The best order of 5 unequal ions in a linear harmonic trap

5 classical particles move on the x axis: 1 of kind A (charge q = 1, trap energy 0.5x²), 1 of kind B (charge q = 4, trap energy 0.5x²), 2 of kind C (charge q = 6, trap energy 0.5x²) and 1 of kind D (charge q = 9, trap energy 0.5x²). A pair at distance r adds qq′/r. Find the order in the ground state, and enclose its energy E₀.

Bounds, including the cost of other orders, are rounded outwards (lower ones down, upper ones up), and the closest rival's energy down and its slack up. Percentages come from the printed bounds.

Clusters first. Write each trap energy as kx²/2. The k total 5, so Lagrange's identity bounds the trap energy below by Σ_pairs kk′r²/10, and each pair can be minimized alone.
pair | number | energy | best r | minimum
AB | 1 | (1/10)r² + 4/r | 2.714 | 2.2104
AC | 2 | (1/10)r² + 6/r | 3.107 | 2.8965
AD | 1 | (1/10)r² + 9/r | 3.557 | 3.7954
BC | 2 | (1/10)r² + 24/r | 4.932 | 7.2986
BD | 1 | (1/10)r² + 36/r | 5.646 | 9.5639
CC | 1 | (1/10)r² + 36/r | 5.646 | 9.5639
CD | 2 | (1/10)r² + 54/r | 6.463 | 12.5323
So E₀ ≥ 70.58. The sum of a triple's three such pair energies has the minimum (certified as below) BAC 12.487 (×2), BAD 15.610 (×1), CAC 15.390 (×1), CAD 19.228 (×2), CBC 26.032 (×1), CBD 31.180 (×2), CCD 37.968 (×1). Each pair lies in 3 triples, and dividing the total by 3 gives E₀ ≥ 73.59. The 5 clusters of 4, divided by 3, give 78.71.

In a fixed order each pair energy is convex in x′ − x, so it lies above its tangent at trial positions, a constant force qq′/r². The particles then decouple. With G the net force on one from the others, minimizing kx²/2 − Gx gives E ≥ E_trial − Σ (kx − G)²/(2k) for that whole order. Take CCABD at −4.92, −1.73, 0.04, 1.56, 5.04. For each later particle, a row gives the distance, the pair energy and the force on that particle.
C₁ | 3.19, 11.28527, 3.5377 | 4.96, 1.20968, 0.2439 | 6.48, 3.7037, 0.5716 | 9.96, 5.42169, 0.5443
C₂ | 1.77, 3.38983, 1.9152 | 3.29, 7.29483, 2.2173 | 6.77, 7.97637, 1.1782
A₃ | 1.52, 2.63158, 1.7313 | 5, 1.8, 0.36
B₄ | 3.48, 10.34483, 2.9727
particle | G | kx | slack
C₁ | −4.8975 | −4.92 | 0.00025
C₂ | −1.773 | −1.73 | 0.00092
A₃ | 0.0678 | 0.04 | 0.00039
B₄ | 1.5475 | 1.56 | 7.8×10⁻⁵
D₅ | 5.0552 | 5.04 | 0.00012
The rows' pair energies sum to 21.62034 + 18.66103 + 4.43158 + 10.34483, and the trap adds 27.51805. The minimum for CCABD is therefore in [82.5740, 82.5759].

trial for CCABD | lower | upper | gap/E₀
equal spacing 2.5 from −5, matched to the equilibrium | 48 | 88 | 48%
equilibrium rounded to 0.1 | 82.38 | 82.61 | 0.28%
equilibrium rounded to 0.01 | 82.5740 | 82.5759 | 0.0023%
equilibrium rounded to 0.001 | 82.5756091 | 82.5756129 | 4.6×10⁻⁶%
Measured from the final upper bound, the cluster bounds leave 15%, 11% and 4.7%.

The closest rival, CBACD, taken at −4.7, −1.8, −0.3, 1.5, 5.3, has the unbalanced forces 0.06, −0.042, 0.249, −0.247, −0.019, so it can't go below its energy less its slack, 82.886 − 0.065 = 82.821. Certifying all 30 orders (up to reflection) at their equilibria, in interval arithmetic, took 0.05 s. The table has the lowest 14 and the highest two.
rank | order | spacings | E, at least
1 | CCABD | 3.18, 1.78, 1.52, 3.48 | 82.5756121
2 | CBACD | 2.89, 1.53, 1.74, 3.81 | 82.878
3 | CCBAD | 3.14, 2.45, 1.32, 2.95 | 84.05
4 | CBCAD | 2.84, 2.42, 1.56, 3.01 | 84.57
5 | CABCD | 2.38, 1.27, 2.43, 3.77 | 84.74
6 | CACBD | 2.43, 1.50, 2.44, 3.45 | 84.89
7 | BCACD | 2.62, 1.83, 1.77, 3.80 | 85.84
8 | CBADC | 2.89, 1.57, 2.08, 3.55 | 86.73
9 | BCCAD | 2.57, 2.77, 1.54, 3.02 | 87.79
10 | CABDC | 2.39, 1.26, 2.81, 3.50 | 88.81
11 | BACCD | 1.92, 1.43, 2.76, 3.75 | 88.94
12 | BDACC | 2.94, 2.18, 1.86, 3.16 | 89.43
13 | CADBC | 2.51, 1.76, 2.79, 2.84 | 89.65
14 | BCADC | 2.61, 1.88, 2.13, 3.53 | 89.83
29 | ACCDB | 1.25, 2.66, 3.18, 2.84 | 100.86
30 | ACDCB | 1.24, 3.02, 3.11, 2.51 | 102.08
The first equilibrium's energy is at most 82.5756122. So 82.5756121 ≤ E₀ ≤ 82.5756122, and the ground state is CCABD. Any inequivalent order costs at least 0.30 more, about 0.36% of E₀.